How low can the lattice energy of rigid-ion Cs₂BaF₄ be, over all crystal structures?

Ions are modelled as classical hard spheres with central point charges: Cs⁺ of radius 1.7 Å, Ba²⁺ of radius 1.4 Å and F⁻ of radius 1.35 Å. Two ions that don't overlap have the energy Z_i Z_j/r, with r in Å, so the unit is e²/(4πε₀ Å), about 14.4 eV. The radii only define a model, which needn't reproduce a real compound. Bound E₀, the infimum of the Ewald energy per formula unit over all periodic arrangements with the composition Cs₂BaF₄, at any density and with any cell.

Bounds are rounded outwards (lower ones down, upper ones up), and the separate crystals' energies up. Gaps come from the printed bounds, as does the final percentage saved, which is rounded up.

Onsager spreads each charge over its ion's surface. By Newton's theorem no pair energy changes, and the total with the self-energies Z²/(2R) is a nonnegative field energy. So E₀ ≥ −(2/1.7 + 4/1.4 + 4/1.35)/2 ≈ −(1.1765 + 2.8571 + 2.963)/2 ≥ −3.499. Shells of like sign may overlap, since that only lowers their repulsion. So the cations' shells can grow by δ if the anions' shrink by δ. The best δ solves 2/(1.7 + δ)² + 4/(1.4 + δ)² = 4/(1.35 − δ)², and δ = 0.08 gives E₀ ≥ −(2/1.78 + 4/1.48 + 4/1.27)/2 ≈ −(1.1236 + 2.7027 + 3.1496)/2 ≥ −3.488.

The contact distances are Cs–Cs 3.4, Cs–Ba 3.1, Cs–F 3.05, Ba–Ba 2.8, Ba–F 2.75, F–F 2.7, and the radius ratios are 1.26 and 1.04. Each structure type (or its antitype) below has its free parameters tuned within a range and is shrunk until ions touch. Only the nearest shells are listed.
type | F around Cs | F around Ba | touching, to 0.5% | volume (Å³) | E, at most
K₂NiF₄ (c/a = 2.93) | 1 at 3.05, 4 at 3.56 | 6 at 2.75–2.76, 16 at 6.16 | Cs–F, Ba–F | 245 | −2.765
spinel | 6 at 3.06, 2 at 5.31 | 4 at 2.75, 12 at 5.15 | Cs–F, Ba–F | 239 | −2.758
The first is I4/mmm with a = 5.508 and c/a = 2.93, Cs at (0, 0, 0.36), Ba at (0, 0, 0), F at (0, 1/2, 0) and (0, 0, 0.171). Separate crystals, 2 CsF (CsCl type, −0.5779 each) + BaF₂ (fluorite type, −1.8322), give −2.988, which is lower.
The K₂NiF₄ type lies 0.723 above the better smearing bound. No shells overlap in it, so all of that is field energy.

More generally, replace each pair energy by a smooth h_ij(r) that is no larger beyond contact. If the matrix of Fourier transforms ĥ_ij(k) is positive semidefinite, the sum of h over all pairs and self-pairs is a sum of squares over k, so E₀ ≥ −[2h_CsCs(0) + h_BaBa(0) + 4h_FF(0)]/2. A semidefinite program takes h_ij as a Gaussian-smoothed pair energy plus a polynomial in r² times a Gaussian, and interval arithmetic verifies it. Its dual is the relaxed optimum, a set of neighbour shells (uncertified, and counted only above 0.02 neighbours) that no crystal need have. Gaps are relative to the best lattice energy found.
method | F touching Cs | F touching Ba | h_CsCs(0), h_BaBa(0), h_FF(0) | lower bound | gap | seconds (per Gaussian width)
ionic radii | – | – | 0.588, 2.857, 0.741 | −3.499 | 17% | –
shifted radii | – | – | 0.562, 2.703, 0.787 | −3.488 | 17% | –
degree 3 | 5.91 | 14.1 | 0.5389, 2.5219, 0.6881 | −3.177 | 6.3% | 1.3
degree 7 | 5.66 | 12.9 | 0.5123, 2.4494, 0.6923 | −3.122 | 4.5% | 1.9
degree 15 | 5.49 | 12.7 | 0.509, 2.442, 0.693 | −3.116 | 4.3% | 4.0
degree 23 | 5.48 | 12.7 | 0.509, 2.441, 0.693 | −3.116 | 4.3% | 7.1
So −3.116 ≤ E₀ ≤ −2.988.

nearest shells | relaxed optimum | K₂NiF₄ type
Cs around Cs | 3.65 at 6.14, 9.28 at 7.56 | 1 at 4.52, 4 at 5.27
Ba around Cs | 4.66 at 4.16, 2.33 at 5.79 | 4 at 4.50, 1 at 5.81
F around Cs | 5.48 at 3.05, 15.2 at 5.65 | 1 at 3.05, 4 at 3.56
Ba around Ba | 7.35 at 3.79, 7.61 at 5.45 | 4 at 5.51, 4 at 7.79
F around Ba | 12.7 at 2.75, 35.9 at 5.30 | 6 at 2.75–2.76, 16 at 6.16
F around F | 9.52 at 3.35, 16.7 at 5.11 | 6 at 3.89–3.90, 2 at 4.65
Without the hard cores between like charges, the gap grows by less than a hundredth of itself.

So forming Cs₂BaF₄ from the separate crystals above can save at most 4.3% of their lattice energy.